Casimir bounds for Fe₆ as a sulfide-bridged prismane

Sites 1, 2, 4, 5 are Fe²⁺ (s = 2); sites 3, 6 are Fe³⁺ (s = 5/2). H = Σ J Sᵢ·Sⱼ over 12 bonds (model values, cm⁻¹):
J = 200 on 1–3, 2–6, 3–5, 4–6
J = 150 on 1–6, 2–3, 3–4, 5–6
J = 50 on 1–2, 1–5, 2–4, 4–5
Bound E₀, the lowest of its 22,500 energies, by splitting H into solvable pieces.

Bounds are rounded outwards (lower ones down, upper ones up). Gaps, the slack and its shares come from the printed numbers.

If H is a sum of pieces, E₀ is at least the sum of their lowest eigenvalues. S(A) sums the spins on the sites A, so S(A)² = Σ s(s+1) + 2Σ Sᵢ·Sⱼ. Two such spins of sizes a and b, coupled to c (written a ⊗ b → c), have S(A)·S(B) = [c(c+1) − a(a+1) − b(b+1)]/2. Images are under the 4 symmetries generated by (1 2)(3 6)(4 5) and (1 4)(2 5)(3 6).

Minimizing each bond, E₀ ≥ −4×50×2×(2 + 1) − 4×200×2×(5/2 + 1) − 4×150×2×(5/2 + 1) = −11000. That would need S₁·S(2,3,5,6) = −2×6 − 2×7 = −26, below its minimum −20.

A star is a site with some of its neighbours. A linear program shares the couplings among stars:
  150 S₃·S(1,2,4,5) ≥ −150×(5/2)×(8 + 1) = −3375; likewise S₆·S(1,2,4,5)
  25 S₁·S(2,3,5) ≥ −25×2×(13/2 + 1) = −375; likewise S₂·S(1,4,6), S₄·S(2,5,6) and S₅·S(1,3,4)
  25 S₃·S(1,5) ≥ −25×(5/2)×(4 + 1) = −312.5; likewise S₆·S(2,4)
Pairs in several pieces get their full J: 2×25 = 50 on 1–2, 1–5; 150 + 2×25 = 200 on 1–3 (and pairs equivalent by symmetry). So E₀ ≥ −2×3375 − 4×375 − 2×312.5 = −8875. No weights do better: ⟨Sᵢ·Sⱼ⟩ = −4.75 on 1–2, 4–5; −6.25 on 1–3, 2–6, 3–5, 4–6; −4 on 1–5, 2–4; −5 on 1–6, 2–3, 3–4, 5–6 obeys all such inequalities at this energy. But it makes S(1,3,5)² = 20.75 + 2×(−2×6.25 − 4) = −12.25, below its minimum 0.75.

Adding triangles:
  125 S₃·S(1,2,4,5) ≥ −125×(5/2)×(8 + 1) = −2812.5; likewise S₆·S(1,2,4,5)
  12.5 S(1,2,3)² ≥ 12.5×(1/2)×(3/2) = 9.375; likewise S(1,2,6)², S(3,4,5)² and S(4,5,6)²
  25 S(1,3,5)² ≥ 25×(1/2)×(3/2) = 18.75; likewise S(2,4,6)²
Pairs in several pieces get their full J: 2×25 = 50 on 1–2; 125 + 50 + 25 = 200 on 1–3; 125 + 25 = 150 on 1–6 (and pairs equivalent by symmetry). Subtract the squares' s(s+1) terms, 100×8.75 + 200×6 = 2075. So E₀ ≥ −2×2812.5 + 4×9.375 + 2×18.75 − 2075 = −7625. Bicliques such as S(1,4)·S(2,3,5,6) gain nothing.

S(A)², S(B)² and S(A)·S(B) commute, so mixed pieces are solvable too, bonded or not:
  150 S₃·S(1,2,4,5) + 12.5 S(1,2,4,5)² is least at 5/2 ⊗ 8 → 11/2: 150×(−22.5) + 12.5×72 = −2475 [2 images]
  50 S₃·S(1,5) ≥ −50×(5/2)×(4 + 1) = −625; likewise S₆·S(2,4)
  −50 S₁·S₄ ≥ −50×2×2 = −200; likewise S₂·S₅
Pairs in several pieces get their full J: 2×25 = 50 on 1–2, 1–5; 150 + 50 = 200 on 1–3; 2×25 − 50 = 0 on 1–4 (and pairs equivalent by symmetry). Subtract the squares' s(s+1) terms, 100×6 = 600. So E₀ ≥ −2×2475 − 2×625 − 2×200 − 600 = −7200.

Any state's mean energy bounds E₀ from above. A collinear state with 3, 6 down frustrates 1–2, 1–5, 2–4, 4–5 and gives −4×1000 − 4×750 + 4×200 = −6200. In a coupled state Sᵢ acts as gᵢS(A) (projection theorem), with g = 1 at first. Joining A to B adds the energy K times the product S(A)·S(B), where K = Σ J gᵢgⱼ over the bonds between them:
  Align S(1,2,4,5) to 8: g = 1/4, inner bonds 4×50×4 = 800.
  Align S(3,6) to 5: g = 1/2.
  S(1,2,4,5) with S(3,6), 8 ⊗ 5 → 3: product (12 − 72 − 30)/2 = −45, K = 4×200×(1/4)×(1/2) + 4×150×(1/4)×(1/2) = 175, energy −7875.
So E₀ ≤ 800 − 7875 = −7075, with S = 3.

method | certified E₀ | relative gap to −7088.73
12 bonds | ≥ −11000.0 | 55%
+ 66 stars | ≥ −8875.0 | 25%
+ 8 triangles | ≥ −7625.0 | 7.6%
+ 30 bicliques | ≥ −7625.0 | 7.6%
6 pieces as above | ≥ −7200.0 | 1.6%
SDP, ⟨O†O⟩ ≥ 0 for O linear in the spins (6 moments, <0.1 s) | ≥ −8944.0 | 26%
SDP, O quadratic (45 moments, <0.1 s) | ≥ −7089.24 | 0.0072%
collinear | ≤ −6200.0 | 13%
coupled | ≤ −7075.0 | 0.19%
diagonalization (blocks ≤ 365, 0.1 s) | −7088.74 to −7088.73 | 0

Uncertified ⟨Sᵢ·Sⱼ⟩, averaged over images, in the ground state (coupled state in brackets): 3.99 (4.00) on 1–2, −5.75 (−5.63) on 1–3, 4.00 (4.00) on 1–5, −5.48 (−5.63) on 1–6. The last split's slack, −7088.73 + 7200 = 111.27, divides among its pieces by how far their means in that state (from unrounded correlations) exceed their minima:
piece | mean | minimum | share with images
50 S₃·S(1,5) | −575.2 | −625 | 90%
150 S₃·S(1,2,4,5) + 12.5 S(1,2,4,5)² | −2469.8 | −2475 | 9%
−50 S₁·S₄ | −199.33 | −200 | 1%

Diagonalization finds S = 3 for the ground state. It puts other total spins, led by 2, above −6612.8, so at least 475.93 cm⁻¹ higher.